Using the spin of an open shell in a 2-RDM bound: 5 electrons in 6 orbitals of the radical BC1=[C]N1

The radical C₂H₃BN (SMILES BC1=[C]N1, with its heavy atoms numbered from the left). Bond lengths in Å: B–C2 1.48; C2–C3 1.41; C3–N 1.38; C2–N 1.40. We keep 5 electrons in 6 delocalized ROHF/cc-pVDZ orbitals of the doublet, named by their main parts, and freeze the other 22. Filled in the mean field: 1 = σ(C3–N), 2 = π(C2–C3–N). Half filled: 3 = p(B) + p(C2) + sp(N). Empty: 4 = p(C3) − π*(B–C2), 5 = p(C3) + π*(B–C2), 6 = σ*(C3–N).

H = Σ h_pq E_pq + ½ Σ (pq|rs)(E_pq E_rs − δ_qr E_ps), where E_pq = a_p†a_q + b_p†b_q, and a and b annihilate up and down electrons. Our bounds are for this finite model, defined by these rounded integrals, with h_pq = h_qp, (pq|rs) = (qp|rs) = (rs|pq) and all others zero. Repulsion integrals under 15 were replaced by their mean field. All energies are in millihartree.
h11 = −2909, h22 = −2407, h33 = −1693, h44 = −1461, h55 = −1269, h66 = −1774, h12 = −9, h13 = −16, h14 = −32, h16 = 236, h23 = 234, h24 = 75, h25 = 51, h34 = −305, h35 = 144, h36 = −17, h45 = −357, h46 = −2, h56 = 31
(11|11) = 742, (11|22) = 515, (11|33) = 346, (11|44) = 359, (11|55) = 320, (11|66) = 646, (22|22) = 510, (22|33) = 377, (22|44) = 329, (22|55) = 316, (22|66) = 479, (33|33) = 396, (33|44) = 305, (33|55) = 344, (33|66) = 330, (44|44) = 362, (44|55) = 351, (44|66) = 388, (55|55) = 381, (55|66) = 349, (66|66) = 658
(12|12) = 42, (16|16) = 143, (23|23) = 86, (24|24) = 48, (25|25) = 31, (26|26) = 28, (34|34) = 49, (35|35) = 55, (45|45) = 130, (46|46) = 21
(11|13) = 15, (11|16) = −72, (11|23) = −96, (11|24) = −18, (11|34) = 92, (11|35) = −27, (11|45) = 115, (11|56) = −15, (22|14) = 16, (22|16) = −66, (22|23) = −77, (22|24) = −37, (22|25) = −20, (22|34) = 81, (22|35) = −45, (22|45) = 68, (33|16) = −32, (33|23) = 16, (33|24) = −18, (33|25) = −43, (33|34) = 18, (33|35) = −58, (44|16) = 29, (44|24) = 24, (44|25) = 19, (44|45) = 46, (55|16) = 36, (55|23) = 45, (55|24) = 30, (55|35) = −30, (55|45) = 16, (66|12) = 28, (66|23) = −64, (66|24) = 16, (66|25) = 28, (66|26) = 15, (66|34) = 87, (66|35) = −23, (66|45) = 145
(12|13) = −19, (12|46) = 19, (13|16) = −17, (13|23) = −17, (14|16) = −20, (16|23) = 53, (16|24) = 59, (16|25) = 26, (16|26) = 30, (16|34) = −15, (16|45) = 40, (23|24) = 42, (23|34) = −34, (23|35) = −24, (23|45) = −21, (24|25) = 18, (24|26) = 18, (24|45) = 38, (25|35) = 28, (25|45) = 31, (34|35) = −21, (34|45) = 60, (35|45) = −16, (46|56) = 15

How cheaply can we narrow the window on the energy E of the lowest doublet, and how much comes from its spin alone? The variational 2-RDM (two-electron reduced density matrix) lower bound, or bootstrap, is a semidefinite program. Its unknowns are the one- and two-body moments (expectation values), and it minimizes ⟨H⟩ under conditions that the true state meets. The moments that it finds, the minimizer, need not be those of any state. They can be taken real, and averaged over spin rotations. For an open shell, averaging over rotations makes the program smaller but the bound weaker. We start with the sum rules ⟨N⟩ = 5, ⟨E_pq N⟩ = 5⟨E_pq⟩ and ⟨S²⟩ = ¾, and with ⟨O†O⟩ ≥ 0 for every O that removes two electrons (the P condition), adds two (Q) or moves one (G). Our plan from the start is to take the state with Sz = S in place of the average over rotations. In the first step we compare that with some cheap conditions, and then we set a target for the gap. At each later step we try further conditions, going on to larger ones, up to a limit, if none gains much. We shortlist them by their results, and from that list keep the cheapest that meets the target, or else the cheapest that gains at least three quarters as much as the best.

For orbital 1, say, α1 = a1†a1, β1 = b1†b1, α1′ = 1 − α1, n1 = E11, m1 = 2 − n1, q1 = n1 − 1, S1 is its spin, and z1 and s1 project on zero and single occupation. A configuration lists the number of electrons in each orbital. The upper bound comes from a trial state, here the lowest doublet eigenvector, at −7774.092. Its main configurations, with their weights rounded down, are 221000 96.4%, 211100 0.96%, 111101 0.46%, 211010 0.43%, 021002 0.39%, 201200 0.24%. Numbers are computed in floating point unless they are called proved. Proved bounds are rounded outwards. Unproved energies and gains can be off by 1 in their last digit, as we round them so that they add up. Working uses the printed numbers, an expectation value given without working uses the unrounded moments, and a 0 may be a small number rounded.

Step 1. P, Q and G give −7779.073, which leaves a gap of 4.981. We show a few of the moments, rounded, in units of 10⁻⁴. We mostly pick ones that differ a lot from the trial state's, or that a test below depends on.
moment | meaning | trial state | minimizer
q3 | excess electrons in orbital 3 | 35 | −48
z2 | π(C2–C3–N) empty | 65 | 150
S1·S3 | spin correlation of σ(C3–N) and orbital 3 | 0 | 27
S2·S3 | spin correlation of π(C2–C3–N) and orbital 3 | −6 | −28
S3·S6 | spin correlation of orbital 3 and σ*(C3–N) | 0 | 33
E61² | a pair from σ(C3–N) to σ*(C3–N) | −1248 | −1325
E32E42 | electrons from π(C2–C3–N) to orbital 3 and from π(C2–C3–N) to orbital 4 | −432 | −598
Against the trial state, the minimizer changes the terms of H that move no electrons by +7.62. Among the others, it saves most on moving two electrons from π(C2–C3–N) to orbitals 3 and 4 (−1.39), then a pair from σ(C3–N) to σ*(C3–N) (−1.11), then an electron from π(C2–C3–N) to orbital 3 (−0.99).

In this step we search separately for inequalities that involve the total spin, and reserve up to two numbered tests for them, even if other kinds of test promise more. To find the other numbered tests, we scan thousands of simple inequalities and equations at the minimizer, and pick a few that it breaks, favouring short ones with a large estimated gain. For contrast, we sometimes add one that it meets.

(1) Let T = S1 + S6, the spin of σ(C3–N) and σ*(C3–N), and R = S − T. They must couple to spin ½, so T·S = ½(S² + T² − R²) is 0 if T² = 0, and otherwise has these ranges: T² = ¾, −¼ to ¾; T² = 2, −½ to 1. So T² − T·S ≥ 0.
⟨T·R⟩ = ⟨S1·S2 + S1·S3 + S1·S4 + S1·S5 + S2·S6 + S3·S6 + S4·S6 + S5·S6⟩ = −10 + 27 + 10 + 5 + 10 + 33 + (−6) + (−4) = 65
With T·S = T² + T·R, ⟨T² − T·S⟩ = ⟨−T·R⟩ = −65, which is impossible. The trial state gives 8.

(2) While π(C2–C3–N) holds one electron, the other orbitals have spin 0 or 1, to make ½ in all. Then S2·S = ½(S² + S2² − (S − S2)²) is ¾ or −¼. So S2·S ≥ −¼ s2.
⟨S2·S⟩ = ⟨¾ s2 + S1·S2 + S2·S3 + S2·S4 + S2·S5 + S2·S6⟩ = ¾(74) + (−10) + (−28) + (−31) + (−7) + 10 = −10.5
⟨¼ s2 + S2·S⟩ = ¼(74) + (−10.5) = 8, so it holds. The trial state gives 206.

(3) An odd number of electrons in orbital 3 leaves a net spin. With Y = q3 and T = 2 S1 − S3 + 2 S6, Y + 2Tz is odd, so its square is at least 1, and averaging over rotations gives 3Y² + 4T² ≥ 3.
⟨Y²⟩ = ⟨1 − s3⟩ = 10000 − 9921 = 79
⟨T²⟩ = ⟨3 s1 + ¾ s3 + 3 s6 − 4 S1·S3 + 8 S1·S6 − 4 S3·S6⟩ = 3(97) + ¾(9921) + 3(90) − 4(27) + 8(−67) − 4(33) ≈ 7226
⟨3Y² + 4T² − 3⟩ = 3(79) + 4(7226) − 30000 = −859, which is impossible. The trial state gives 142.

Erdahl's T2 condition is ⟨O†O + OO†⟩ ≥ 0 for any sum O of products of a creator followed by two annihilators. The three-body terms cancel. Braces limit O to some orbitals. Three sets in braces give the orbitals for each of O's three factors. Doublet or quartet limits O to that spin. We can ask that a few orbitals have a positive reduced density matrix, with only the electron numbers and spins that the other orbitals can complete. Its higher moments are new unknowns, shared with any other condition on those orbitals.
A condition's cost is its number of Lagrange multipliers: one for an equation or inequality, and r(r + 1)/2 for each spin block with r rows, which makes 2034 for P, Q and G. Its least eigenvalue is that of its matrix at the current minimizer, in the moments' units, with a row for each distinct product of operators. Its gain is the rise in the bound when we add it and solve again. A density matrix has a row for each allowed state. Higher moments are chosen to make the least eigenvalue as large as possible, even where kept conditions share them.
Instead of averaging over rotations, we can take the member |ψ⟩ of the multiplet with Sz = S. Its up and down moments are then separate unknowns, the sum rules say that N↑ − 3, N↓ − 2 and S₊ = Σ a_p†b_p annihilate it, and each block has one change in Sz instead of one spin.
To search for good orbitals for a type of condition, we estimate the gains of many choices, solve with up to three of the most promising, and list the best. Other candidates may just take the orbitals of a numbered test. In all we solve with 14 conditions, and list 9.
condition | cost | least eigenvalue | gain
(1) alone | 1 | – | 0.403
(1) for every choice of orbitals | 15 | – | 0.403
(3) for every choice of orbitals | 60 | – | 0.309
density matrix of {1,3,6} | 104 | −3.8 | 0.416
quartet T2 on {2,3,4,5} | 300 | −74 | 1.193
density matrices of {1,3,6}, {1,4,6}, {2,3,4} and {2,3,5} | 416 | −5.1 | 1.957
density matrix of {2,3,4,5} | 846 | −2.3 | 2.553
T2 on {2,4,5}†{2,3,4,5}{2,3,4,5} | 1347 | −97 | 1.918
P, Q and G for Sz = S | 5772 | – | 3.591
Taking Sz = S gains most in this table, but we put a low cap on the others' cost. Adding all of T1 instead, as defined below, would gain 3.612 at a cost of 2695. As planned, we take Sz = S from now on, and the gap falls to 1.390. We set a target of 0.3.

Step 2.
moment | meaning | trial state | minimizer
m1m2 | holes in σ(C3–N) times holes in π(C2–C3–N) | 90 | 142
m1n6 | holes in σ(C3–N) times electrons in σ*(C3–N) | 258 | 287
α2 − β2 | spin density of π(C2–C3–N) | 194 | 198
α3 − β3 | spin density of orbital 3 | 9775 | 9762
E62² | a pair from π(C2–C3–N) to σ*(C3–N) | −278 | −499

(4) In a doublet, the spins of π(C2–C3–N) and orbital 3 are correlated equally along every axis, since S2·S3 − 3 S2z S3z has spin 2, which can't couple ½ to ½.
⟨S2·S3 − 3 S2z S3z⟩ = ⟨½ α2′α3 − ½ β2′α3 − ½ α2′β3 − a2†b3†b2a3 + ½ β2′β3⟩ = ½(87) − ½(201) − ½(30) − 4 + ½(136) = −8, which is impossible.

T1 is like T2, but for products of three annihilators.
(5) This tests the amplitude for moving an electron from σ(C3–N) to π(C2–C3–N) with the T1 operators u = a1b1a6 and v = a1b2a6, writing (u,v) for ⟨u†v + vu†⟩.
(u,u) = ⟨α1β1α6 + α1′β1′α6′⟩ = ⟨α6 + α1′β1′ − α1′α6 − β1′α6⟩ = 96 + 50 − 93 − 52 = 1
(v,v) = ⟨α1β2α6 + α1′β2′α6′⟩ = ⟨α6 + α1′β2′ − α1′α6 − β2′α6⟩ = 96 + 45 − 93 − 51 = −3, which is already impossible
(u,v) = ⟨−b2†b1α1′ + b2†b1α6⟩ = −1 + (−2) = −3
For O = u + v, (O,O) = 1 + (−3) + 2(−3) = −8, which is impossible. The trial state gives 2.2. Mixing in 8/10.2 ≈ 78% of the trial state would repair it, so alone it can close at most that much of the gap.

T2′ extends T2 by letting each of its two squares add its own single annihilators, on any of the same orbitals, to O. Spin-resolved P, Q and G count only the part of O|ψ⟩ whose spin equals its Sz = M ≥ 0. With O′ = [S₊, O] and O″ = [S₊, O′], its squared norm is ⟨O†O⟩ − ⟨O′†O′⟩/(2M + 2) + ⟨O″†O″⟩/(2(2M + 2)(2M + 3)). The quadrupole sum rules say that all two-body operators of spin 2 have zero expectation in a doublet. The Brillouin conditions are ⟨[H, E_pq]⟩ = 0, which holds in any eigenstate.
We solve with 16 conditions, and list 12.
condition | cost | least eigenvalue | gain
(5) alone | 1 | – | 0.020
Brillouin conditions | 15 | – | 0.000
T1 on {1,2,6} | 92 | −4.8 | 0.150
T2 on {1,6} | 116 | −0.92 | 0.001
quadrupole sum rules | 120 | – | 0.146
T2′ on {1,6} | 216 | −0.92 | 0.001
density matrix of {1,2,6} | 218 | – | 0.419
spin-resolved P | 786 | −8.1 | 0.039
spin-resolved Q | 786 | −4.0 | 0.038
T1 on {6}{1,2,6}{1,2,3,4,5} | 868 | −8.8 | 0.344
T2 on {1,2,3,4,6}†{6}{1,2} | 1040 | −7.7 | 0.187
spin-resolved G | 3294 | −18 | 0.235
Nothing comes from the Brillouin conditions, since P, Q and G are the same in any orbitals, so that no rotation of the minimizer can lower its energy. We keep the density matrix of {1,2,6}, and the gap falls to 0.971.

Step 3.
moment | meaning | trial state | minimizer
m1m2 | holes in σ(C3–N) times holes in π(C2–C3–N) | 90 | 122
m1n6 | holes in σ(C3–N) times electrons in σ*(C3–N) | 258 | 274
α3 − β3 | spin density of orbital 3 | 9775 | 9762
α5 − β5 | spin density of orbital 5 | 4 | 8
E61² | a pair from σ(C3–N) to σ*(C3–N) | −1248 | −1281

(6) This tests the amplitude for moving an electron from orbital 4 to σ*(C3–N) with the T1 operators u = a1b4a6, v = a1b5a6 and w = a1a4b4.
(u,u) = ⟨α1β4α6 + α1′β4′α6′⟩ = ⟨α1′ − α1′β4 − α1′α6 + β4α6⟩ = 92 − 20 − 90 + 19 = 1
(v,v) = ⟨α1β5α6 + α1′β5′α6′⟩ = ⟨α1′ − α1′β5 − α1′α6 + β5α6⟩ = 92 − 6 − 90 + 4 = 0
(w,w) = ⟨α1α4β4 + α1′α4′β4′⟩ = ⟨α1′ − α1′α4 − α1′β4 + α4β4⟩ = 92 − 20 − 20 + 30 = 82
(u,v) = ⟨−b5†b4α1′ + b5†b4α6⟩ = −10 + 7 = −3
(u,w) = ⟨a6†a4α1′ − a6†a4β4⟩ = −5 − 9 = −14
(v,w) = ⟨−a6†b5†b4a4⟩ = 0
For O = 5u + 4v + w, (O,O) = 25(1) + 16(0) + 82 + 40(−3) + 10(−14) + 8(0) = −153, which is impossible. The trial state gives 53. So alone it can close at most 153/206 ≈ 74% of the gap.

(7) In a doublet, the spins of π(C2–C3–N) and orbital 4 are correlated equally along every axis, since 3 S2z S4z − S2·S4 has spin 2, which can't couple ½ to ½.
⟨3 S2z S4z − S2·S4⟩ = ⟨−½ α2′α4 + ½ β2′α4 + ½ α2′β4 + a2†b4†b2a4 − ½ β2′β4⟩ = −½(81) + ½(115) + ½(34) + 16 − ½(106) = −3, which is impossible.

We solve with 28 conditions, and list 12. From a long list like this one we also drop some at random, but never the best of all.
condition | cost | least eigenvalue | gain
(6) alone | 1 | – | 0.021
quadrupole sum rules | 120 | – | 0.093
T2 on {3,4}†{6}{1,2} | 176 | −2.4 | 0.013
T1 on {1,4,5,6} | 620 | −5.0 | 0.056
spin-resolved P | 786 | −7.0 | 0.023
spin-resolved Q | 786 | −3.7 | 0.039
T1 on {2,3,4,5,6} | 2660 | −11 | 0.204
spin-resolved G | 3294 | −16 | 0.165
T2′ on {1,2,3,4,5,6}†{2,6}{1,2,6} | 6504 | −10 | 0.185
all of T1 | 8610 | −14 | 0.535
T2′ on {1,2,4,6} | 9912 | −11 | 0.230
T2′ on {1,2,3,4,6}†{1,2,4,6}{1,2,4,6} | 15450 | −13 | 0.308
We keep all of T1, and the gap falls to 0.436.

Step 4.
moment | meaning | trial state | minimizer
m1 | holes in σ(C3–N) | 173 | 180
n4 | electrons in orbital 4 | 231 | 239
α3 − β3 | spin density of orbital 3 | 9775 | 9769
α4 − β4 | spin density of orbital 4 | 27 | 30
E61² | a pair from σ(C3–N) to σ*(C3–N) | −1248 | −1273
Against the trial state, the minimizer changes the terms of H that move no electrons by +1.29. Among the others, it saves most on moving a pair from σ(C3–N) to σ*(C3–N) (−0.37), then two electrons from σ(C3–N) and π(C2–C3–N) to orbital 4 and σ*(C3–N) (−0.36), then two electrons from σ(C3–N) and π(C2–C3–N) to orbital 3 and σ*(C3–N) (−0.17).

condition | cost | least eigenvalue | gain
quadrupole sum rules | 120 | – | 0.020
spin-resolved P | 786 | −0.98 | 0.007
spin-resolved Q | 786 | −0.22 | 0.001
density matrices of {1,2,3}, {1,2,4}, {1,2,5} and {3,4,5} | 872 | – | 0.005
spin-resolved G | 3294 | −2.9 | 0.044
T2′ on {2,3,4,5} | 9912 | −0.82 | 0.011
T2′ on {1,2,3,4,6}†{1,2,4,6}{1,2,4,6} | 15450 | −0.41 | 0.006
T2 on {2,3,5,6}†{1,2,3,4,6}{2,3,4,5,6} | 42272 | −1.3 | 0.039
The last addition has cut the gain of spin-resolved Q from 0.039 to 0.001. We keep spin-resolved G, and the gap falls to 0.392.

Step 5. The unit is now 10⁻⁵.
moment | meaning | trial state | minimizer
m1 | holes in σ(C3–N) | 1729 | 1795
n4 | electrons in orbital 4 | 2307 | 2378
α2 − β2 | spin density of π(C2–C3–N) | 1935 | 1955
α3 − β3 | spin density of orbital 3 | 97747 | 97700
E61² | a pair from σ(C3–N) to σ*(C3–N) | −12477 | −12732

(8) In a doublet, the spins of orbital 5 and σ*(C3–N) are correlated equally along every axis, since S5·S6 − 3 S5z S6z has spin 2, which can't couple ½ to ½.
⟨S5·S6 − 3 S5z S6z⟩ = ⟨−½ α5α6 + ½ β5α6 + ½ α5β6 − a5†b6†b5a6 − ½ β5β6⟩ = −½(42) + ½(37) + ½(32) − 0 − ½(41) = −7, which is impossible.

We solve with 7 conditions, and list 6.
condition | cost | least eigenvalue | gain
quadrupole sum rules | 120 | – | 0.015
density matrix of {3,4,5} | 218 | – | 0.001
spin-resolved P | 786 | −4.6 | 0.004
spin-resolved Q | 786 | −0.56 | 0.000
T2 on {1,2,4,5,6}†{1,2,6}{1,2,3,4,5,6} | 41880 | −24 | 0.068
T2 on {2,3,5,6}†{1,2,3,4,6}{2,3,4,5,6} | 42272 | −10 | 0.021
We keep T2 on {1,2,4,5,6}†{1,2,6}{1,2,3,4,5,6}, and the gap falls to 0.324.

Step 6. The unit is now 10⁻⁴.
moment | meaning | trial state | minimizer
m1 | holes in σ(C3–N) | 173 | 178
n6 | electrons in σ*(C3–N) | 181 | 186
α2 − β2 | spin density of π(C2–C3–N) | 194 | 196
α3 − β3 | spin density of orbital 3 | 9775 | 9771
E61E42 | electrons from σ(C3–N) to σ*(C3–N) and from π(C2–C3–N) to orbital 4 | −1311 | −1333

We solve with 7 conditions, and list 6.
condition | cost | least eigenvalue | gain
quadrupole sum rules | 120 | – | 0.013
density matrix of {1,2,3} | 218 | – | 0.000
spin-resolved Q | 786 | −0.15 | 0.001
spin-resolved P | 786 | −0.45 | 0.005
T2 on {2,3,4,5,6} | 33350 | −0.43 | 0.008
T2 on {2,3,5,6}†{1,2,3,4,6}{2,3,4,5,6} | 42272 | −0.33 | 0.007
We keep the quadrupole sum rules, and the gap falls to 0.311.

We stop here, at our limit of six steps.

The bound falls short of the target. All three spin-resolved conditions and the quadrupole sum rules, in place of our additions, would leave 1.037. Leaving out each addition in turn would lose 0.000, 0.088, 0.031, 0.066 and 0.013. For comparison, P, Q and G for Sz = S would leave 0.436 with all of T1 at a cost of 8610, or 0.028 with all of T2′ at a cost of 109632.

For the conditions that we kept, the Lagrange multipliers write H as a constant plus terms with nonnegative expectation values (a sum-of-squares certificate, too long to print). Rounding them and the trial state, checking in exact arithmetic and rounding the result outwards proves −7774.404 ≤ E ≤ −7774.092.
Evaluating the certificate in the trial state shows where the remaining gap is, rounded so as to add up: 0.016 in P, 0.007 in Q, 0.007 in G, 0.032 in all of T1, 0.185 in spin-resolved G and 0.064 in T2 on {1,2,4,5,6}†{1,2,6}{1,2,3,4,5,6}. The other conditions have under 0.001 each.